Pairing of 8 active neutrons in orbits of a spherical Nilsson potential: quasi-spin bounds

Above a frozen core, the model keeps six levels (0p1/2, 0d5/2, 1s1/2, 0d3/2, 0f7/2, 1p3/2) at ε = 0, 5.9, 7.8, 8.3, 13.1, 15.7 MeV, with room for Ω = 1, 3, 1, 2, 4, 2 time-reversed pairs. All 8 neutrons are paired (seniority 0). With p_j pairs in level j, and S₊ = Σ S_j₊ creating a pair in any state,
H = 11.8 p₂ + 15.6 p₃ + 16.6 p₄ + 26.2 p₅ + 31.4 p₆ − G S₊S₋, G = 6 MeV.
Bound the lowest energy E in this sector.

Bounds are rounded outwards (lower ones down, upper ones up), and the terms that go into them to the safe side. Gaps come from the printed numbers, unless stated otherwise.

The levels are quasi-spins 1/2, 3/2, 1/2, 1, 2, 1, with S_j₊S_j₋ = p_j(Ω_j − p_j + 1). The Fermi sea p = (1, 3, 0, 0, 0, 0) gives E ≤ 35.4 − 6·(1·1 + 3·1) = 11.4. The total quasi-spin is ≤ 13/2, so its Casimir gives S₊S₋ ≤ 4·10 = 40 and E ≥ 35.4 − 6·40 = −204.6. The state φ that attains 40 fills each level to 4/13, and has energy (4/13)·251.8 − 240 ≤ −162.5.

Cauchy–Schwarz. With weights w = 0.103, 0.242, 0.081, 0.16, 0.28, 0.134 of sum 1, S₊S₋ ≤ Σ S_j₊S_j₋/w_j, so H ≥ Σ f_j(p_j) with convex f_j:
f₁ = −(6/0.103) p(2 − p), increments −58.3
f₂ = 11.8 p − (6/0.242) p(4 − p), increments −62.6, −13.0, 36.6
f₃ = 15.6 p − (6/0.081) p(2 − p), increments −58.5
f₄ = 16.6 p − (6/0.16) p(3 − p), increments −58.4, 16.6
f₅ = 26.2 p − (6/0.28) p(5 − p), increments −59.5, −16.7, 26.2, 69.1
f₆ = 31.4 p − (6/0.134) p(3 − p), increments −58.2, 31.4
The 4 smallest increments end at −58.4 (next: −58.3) and give p = (0, 1, 1, 1, 1, 0), so E ≥ 0 − 62.59 − 58.48 − 58.4 − 59.52 + 0 ≥ −239.0.

Pair vibrations (RPA). Close the lowest level, with one pair and energy 0. Let b = S_j₋/√Ω_j above and S_j₊/√Ω_j below. Then b†b is at most the number of excitations and [b, b†] ≤ 1, so Bogoliubov's sum of squares for true bosons, if stable, still bounds H from below. Give the bosons the coupling 0.71, and bound the other 5.29 of G by the Casimir. The modes solve
1/z + 3/(11.8 − z) + 1/(15.6 − z) + 2/(16.6 − z) + 4/(26.2 − z) + 2/(31.4 − z) = 1/0.71.
At z = 7.15 the left side is at most 0.1399 + 0.6452 + 0.1184 + 0.2117 + 0.2100 + 0.0825 < 1/0.71, so this chemical potential is stable, and the root below that is ≤ 1.46. Its shift from the closed level gives the zero-point energy, and the three extra pairs count at the chemical potential, so E ≥ 0 + 3·7.15 − (1.46 − 0) − 5.29·40 ≥ −191.7.

Two-level pieces. Write H as a sum of five pieces, each with one step of the spectrum and a share of G, so that E is at least the sum of their minima. With q pairs above level k, a piece is tridiagonal in q, for two quasi-spins that Perron–Frobenius makes maximal.
k | piece | quasi-spins | q | lowest ≥
1 | 11.8 q − 1.74 S₊S₋ | 1/2, 6 | 3 to 4 | −27.55
2 | 3.8 q − 0.9 S₊S₋ | 2, 9/2 | 0 to 4 | −26.31
3 | 1 q − 0.24 S₊S₋ | 5/2, 4 | 0 to 4 | −7.38
4 | 9.6 q − 2.34 S₊S₋ | 7/2, 3 | 0 to 4 | −78.10
5 | 5.2 q − 0.78 S₊S₋ | 11/2, 1 | 0 to 2 | −28.87
Piece 1 has diagonal (−18.54, −15.44) and off-diagonal −1.74·(6). Shifted by 27.55, its pivots are 9.01, 0.013 > 0.
Piece 2 has diagonal (−3.6, −9.7, −12.2, −11.1, −6.4) and off-diagonal −0.9·(6, √96, √126, √96). Shifted by 26.31, its pivots are 22.7, 15.3, 9.04, 3.92, 0.051 > 0.
Piece 5 has diagonal (−24.96, −17.42, −6.76) and off-diagonal −0.78·(8, √54). Shifted by 28.87, its pivots are 3.91, 1.49, 0.083 > 0.
Summing all five, E ≥ −168.21.

Barta. No off-diagonal element of H is positive, so E is at least the least local energy Hψ/ψ of any ψ > 0. With the amplitude Π x_j^p_j on each placement of the 4 pairs, Hψ/ψ = Σ 2ε_j p_j − G[4 + (Σ p_j/x_j)(Σ (Ω_j − p_j) x_j)]. For x = 1, 0.8469, 0.8023, 0.792, 0.7039, 0.6634, the five lowest of the 72 fillings p and the highest are
(1, 2, 1, 0, 0, 0): 39.2 − 6·(4 + 4.608·6.5733) ≥ −166.54
(1, 0, 1, 2, 0, 0): 48.8 − 6·(4 + 4.7717·6.6831) ≥ −166.54
(0, 1, 1, 2, 0, 0): 60.6 − 6·(4 + 4.9525·6.8362) ≥ −166.54
(1, 3, 0, 0, 0, 0): 35.4 − 6·(4 + 4.5424·6.5287) ≥ −166.54
(0, 0, 0, 0, 4, 0): 104.8 − 6·(4 + 5.6827·7.2538) ≥ −166.53
(1, 1, 0, 0, 0, 2): 74.6 − 6·(4 + 5.1956·6.8957) ≥ −164.37
So E ≥ −166.54.

The projected BCS state (S₁₊ + 0.85 S₂₊ + 0.81 S₃₊ + 0.8 S₄₊ + 0.71 S₅₊ + 0.66 S₆₊)⁴|0⟩/4! has a squared norm of about 99.1, the t⁴ coefficient of (1 + t) (1 + 0.7225 t)³ (1 + 0.6561 t) (1 + 0.64 t)² (1 + 0.5041 t)⁴ (1 + 0.4356 t)². It has ⟨p⟩ ≈ 0.435, 1.05, 0.327, 0.642, 1.07, 0.476 and, from unrounded values, Σ 2ε_j⟨p_j⟩ ≤ 71.1148 and ⟨S₊S₋⟩ ≥ 39.46697, so E ≤ 71.1148 − 6·39.46697 ≤ −165.687. Barta's least and greatest local energies Hψ/ψ for a converged ψ > 0 (72 components, 20 ms) give −165.691 ≤ E ≤ −165.690, with ⟨p⟩ ≈ 0.435, 1.05, 0.327, 0.641, 1.06, 0.481. That upper bound is a gain of 177.09 MeV on the sea, of which this projected state misses 0.0017%.

The column G = 6 gives the gap from each lower bound above to −165.690, as a share of that gain. The other two use their own gains, and retuned, unrounded bounds.
method | G = 1.5 | G = 6 | G = 24 | time
Casimir | 123% | 22% | 5.0% | <1 ms
Cauchy–Schwarz | 89% | 41% | 35% | 30 ms
bosons | 69% | 15% | 3.4% | 0.2 s
two-level pieces | 24% | 1.4% | 0.076% | 0.1 s
Barta | 10% | 0.48% | 0.026% | 30 ms